Two-electron density-matrix bounds for NbO₂, (11e, 11o)

The model geometry is C2v, with these bond lengths in Å: each Nb–O 1.72. Angle: O1–Nb–O2 104°. H is the Coulomb Hamiltonian of 11 electrons in the 11 natural orbitals of a ²A₁ CASSCF/def2-SVP (core potential on Nb) solution, with 9 inner orbitals (4 a₁, 1 b₁, 4 b₂) kept full. This finite model is defined by its integrals in double precision, and its lower bounds say nothing about the continuum.

Orbitals (C2v labels; main atomic weights):
1 (a₁): π(Nb–O); O 2p 74%, Nb 4d 25%
2 (b₂): σ(Nb–O); O 2p 67%, Nb 4d 31%
3 (a₁): mixed; O 2p 78%, Nb 4d 20%
4 (a₂): π(Nb–O); O 2p 68%, Nb 4d 31%
5 (b₁): π(Nb–O); O 2p 75%, Nb 4d 23%
6 (a₁): on Nb; Nb 5s 56%, Nb 4d 30%, non-valence 10%
7 (a₂): π*(Nb–O); Nb 4d 66%, O 2p 30%
8 (b₁): π*(Nb–O); Nb 4d 62%, O 2p 22%, non-valence 16%
9 (b₂): σ*(Nb–O); Nb 4d 53%, O 2p 29%, non-valence 12%
10 (a₁): σ*(Nb–O); Nb 4d 51%, O 2p 18%, non-valence 20%
11 (a₁): π*(Nb–O); Nb 4d 56%, O 2p 21%, non-valence 12%

The determinant Φ with occupations |22222100000⟩ and unpaired spins up lies at −205.9411 hartree. E is H's lowest doublet eigenvalue, in millihartree (mEh) from there, and −E will be called the correlation energy. How closely does each positivity condition bound E, and what does it forbid?

Energy bounds are rounded outwards (lower ones down, upper ones up). The gaps and percentages that follow come from the printed numbers, and are rounded down where marked ≥.

⟨H⟩ is linear in the one- and two-electron density matrices (the moments), so its minimum under conditions that every state obeys is a lower bound, here certified in interval arithmetic. The minimizing moments are called the optimum. With annihilators a, occupations n = a†a and their total N, ⟨B†B⟩ ≥ 0 for any linear combination B of monomials aa (D), a†a† (Q) or a†a (G). For aaa (T1) or a†aa (T2), the three-electron terms cancel in ⟨B†B + BB†⟩ ≥ 0. T2′ is ⟨B†B + CC†⟩ ≥ 0, where C is of type a†aa and B adds single annihilators to it. The moments are averaged over the doublet (Ψ's below, too), and obey the sum rules ⟨S²⟩ = 3/4 and ⟨X(N − 11)⟩ = 0 for X = 1 or a†a. So the 11 electrons form 35/2 singlet and 75/2 triplet pairs, as do the 11 holes. The 1,045 distinct moments fill blocks of these sizes.
operators | A₁ | A₂ | B₁ | B₂
D, Q, spin 0 | 24 | 14 | 14 | 14
D, Q, spin 1 | 13 | 14 | 14 | 14
G, spin 0 | 37 | 28 | 28 | 28
G, spin 1 | 37 | 28 | 28 | 28
T1, spin 1/2 | 116 | 108 | 108 | 108
T1, spin 3/2 | 33 | 44 | 44 | 44
T2, spin 1/2 | 353 | 326 | 326 | 326
T2, spin 3/2 | 149 | 152 | 152 | 152

H couples Φ by V = 165 mEh to a function with occupations |22211111000⟩ that lies Δ = 1159 above it, so those two alone reach about Δ/2 − √(V² + Δ²/4) = −23. Full CI (26,256 ²A₁ functions) gives a state Ψ with the leading weights |22222100000⟩ 0.873, |22211111000⟩ 0.015, |21122100110⟩ 0.0093, |22121110100⟩ 0.0064, |22121101010⟩ 0.0057, |21212110100⟩ 0.0054 and occupations 1.974, 1.950, 1.942, 1.933, 1.931, 1.001, 0.072, 0.064, 0.057, 0.050, 0.025. Ψ proves E ≤ −215.56 and is numerically exact, so a lower bound's gap to that is its own slack. Among cheaper upper bounds, CISD (268 functions) gives −189, CISDT (1,880 functions) gives −195.7 and CISDTQ (6,934 functions) gives −213.0, with excitations counted by orbital occupations.

In the ladder, Pauli caps each spin orbital at one electron. An eigenvalue is the least value of a condition's mean square over B with coefficients of norm 1, and the last column has those below −10⁻⁵ of the next two conditions, at each optimum.
conditions | E ≥ | gap | gap over −E | seconds | eigenvalues
D | −11678 | 11462.44 | 5318% | 0.3 | Q −4.5, G −25
D+Pauli | −9243 | 9027.44 | 4188% | 0.4 | Q −1.0, G −9.0
DQ | −2114 | 1898.44 | 881% | 0.5 | G −4.2, T1 −0.50
DG | −240.4 | 24.84 | 12% | 0.7 | Q −0.067, T1 −0.064
DQG | −235.49 | 19.93 | 9.2% | 0.7 | T1 −0.019, T2 −0.022
DQG+T1 | −226.99 | 11.43 | 5.3% | 2.2 | T2 −0.0056, T2′ −0.0080
DQG+T2 | −221.37 | 5.81 | 2.7% | 21 | T1 −0.00017, T2′ −0.0024
DQG+T1+T2 | −221.36 | 5.80 | 2.7% | 28 | T2′ −0.0024
DQG+T1+T2′ | −217.95 | 2.39 | 1.1% | 27 | –

D alone lets orbital 3 [mixed] hold 4.34 electrons, and Pauli closes 21% of the D gap.

The D+Pauli optimum violates Q, for example on orbital 3 [mixed]. For B = a†₃↑a†₃↓, B†B = (1−n₃↑)(1−n₃↓) = 1 − n₃↑ − n₃↓ + n₃↑n₃↓ has the mean 0.008 in Ψ, but −0.706 in that optimum. In all, Q closes 79% of the D+Pauli gap. Imposing this inequality alone gains next to nothing.

The DQ optimum violates G, for example on orbitals 6 [on Nb] and 11 [π*(Nb–O)]. For B = a†₆↑a₁₁↑, B†B = (1−n₆↑)n₁₁↑ = n₁₁↑ − n₆↑n₁₁↑ has the mean 0.006 in Ψ, but −1.718 in that optimum. In all, G closes 99% of the DQ gap. Imposing this inequality alone gives E ≥ −2082, or 1.7% of the gain from G. All of G on these 2 orbitals gives E ≥ −2042, or 3.8% of that gain.

The DG optimum violates Q, for example on orbitals 4 [π(Nb–O)] and 6 [on Nb]. Take B₁ = a†₄↑a†₄↓ and B₂ = a†₆↑a†₆↓.
rounded mean of | Ψ | DG
B₁†B₁ = (1−n₄↑)(1−n₄↓) = 1 − n₄↑ − n₄↓ + n₄↑n₄↓ | 0.010 | 0.006
B₂†B₂ = (1−n₆↑)(1−n₆↓) = 1 − n₆↑ − n₆↓ + n₆↑n₆↓ | 0.000 | 0.000
B₁†B₂ = a₄↓a₄↑a†₆↑a†₆↓ = a†₆↑a†₆↓a₄↓a₄↑ | 0.000 | −0.034
In the last column B₂ has a mean square of about zero, which by Cauchy–Schwarz leaves no room for such a cross term. For B = B₁ + B₂, ⟨B†B⟩ = 0.006 + 0.000 − 2×0.034 = −0.062, against 0.010 in Ψ. In all, Q closes 20% of the DG gap. Imposing this 2×2 block alone gains next to nothing. All of Q on these 2 orbitals gains next to nothing.

The DQG optimum violates T1, for example on orbitals 1 [π(Nb–O)], 6 [on Nb] and 11 [π*(Nb–O)]. For B = a₁₁↑a₆↑a₁↑ (braces are anticommutators), {B†, B} = n₁↑n₆↑n₁₁↑ + (1−n₁↑)(1−n₆↑)(1−n₁₁↑) = 1 − n₁↑ − n₆↑ − n₁₁↑ + n₁↑n₆↑ + n₁↑n₁₁↑ + n₆↑n₁₁↑ has the mean 0.001 in Ψ, but −0.003 in that optimum. In all, T1 closes 43% of the DQG gap. Imposing this inequality alone gives E ≥ −235.46, or 0.4% of the gain from T1. All of T1 on these 3 orbitals gives E ≥ −235.45, or 0.5% of that gain.

The DQG optimum violates T2, for example on orbitals 2 [σ(Nb–O)], 3 [mixed] and 9 [σ*(Nb–O)]. Take B₁ = a†₉↓a₃↑a₂↑ and B₂ = a†₃↓a₉↑a₂↑.
rounded mean of | Ψ | DQG
{B₁†, B₁} = n₂↑n₃↑(1−n₉↓) + (1−n₂↑)(1−n₃↑)n₉↓ = n₉↓ + n₂↑n₃↑ − n₂↑n₉↓ − n₃↑n₉↓ | 0.9328 | 0.9424
{B₂†, B₂} = n₂↑(1−n₃↓)n₉↑ + (1−n₂↑)n₃↓(1−n₉↑) | 0.0106 | 0.0011
{B₁†, B₂} = −[n₂↑ + (1−n₂↑)]a†₃↑a†₃↓a₉↓a₉↑ = −a†₃↑a†₃↓a₉↓a₉↑ | 0.0552 | 0.0596
In the last column the cross term's size exceeds the Cauchy–Schwarz limit √(0.9424×0.0011) = 0.0322. For B = B₁ − 11B₂, ⟨B†B + BB†⟩ = 0.9424 + 121×0.0011 − 22×0.0596 = −0.2357, against 1.0010 in Ψ. In all, T2 closes 71% of the DQG gap. Imposing this 2×2 block alone gains next to nothing. All of T2 on these 3 orbitals gains next to nothing.

T2 closes 49% of the DQG+T1 gap. Its eigenvalue −0.0056 at that optimum belongs to B = 0.31 n₉↑a₂↑ + 0.23 a†₆↑a₁₀↑a₂↑ + 0.22 n₉↓a₂↑ + 0.20 n₁₀↑a₂↑ − 0.18 a†₉↑a₁₀↑a₃↑ + …

T2′ closes 59% of the DQG+T1+T2 gap. Its eigenvalue −0.0024 at that optimum belongs to B = 0.74 a₇↑ + 0.38 a₄↑ + …

The optima's moments, here and above, are uncertified. In this selection, n with no arrow counts both spins, and S is an orbital's spin.
rounded mean of | Ψ | DQG+T1+T2′ | DQG+T1 | DQG | DQ
n₁ | 1.974 | 1.974 | 1.972 | 1.970 | 1.000
n₂ | 1.950 | 1.947 | 1.944 | 1.943 | 1.000
n₃ | 1.942 | 1.939 | 1.932 | 1.931 | 1.000
n₄ | 1.933 | 1.931 | 1.925 | 1.919 | 1.000
n₅ | 1.931 | 1.929 | 1.922 | 1.919 | 1.000
n₆ | 1.001 | 1.001 | 1.001 | 1.003 | 1.000
n₇ | 0.072 | 0.074 | 0.081 | 0.084 | 1.000
n₈ | 0.064 | 0.066 | 0.072 | 0.077 | 1.000
n₉ | 0.057 | 0.059 | 0.062 | 0.061 | 1.000
n₁₀ | 0.050 | 0.053 | 0.059 | 0.063 | 1.000
n₁₁ | 0.025 | 0.026 | 0.030 | 0.030 | 1.000
a†₇↑a†₇↓a₄↓a₄↑ | −0.076 | −0.077 | −0.084 | −0.099 | −0.207
a†₈↑a†₈↓a₅↓a₅↑ | −0.071 | −0.072 | −0.078 | −0.093 | −0.187
a†₇↑a†₇↓a₅↓a₅↑ | −0.064 | −0.064 | −0.068 | −0.073 | 0.204
S₄·S₅ | −0.013 | −0.014 | −0.013 | −0.008 | 0.068
S₁·S₁₁ | −0.012 | −0.012 | −0.014 | −0.015 | 0.249

So −217.95 ≤ E ≤ −215.56. CISD provably holds at least 189/235.49 ≥ 80.2% of the correlation energy by DQG, and 189/217.95 ≥ 86.7% by DQG+T1+T2′.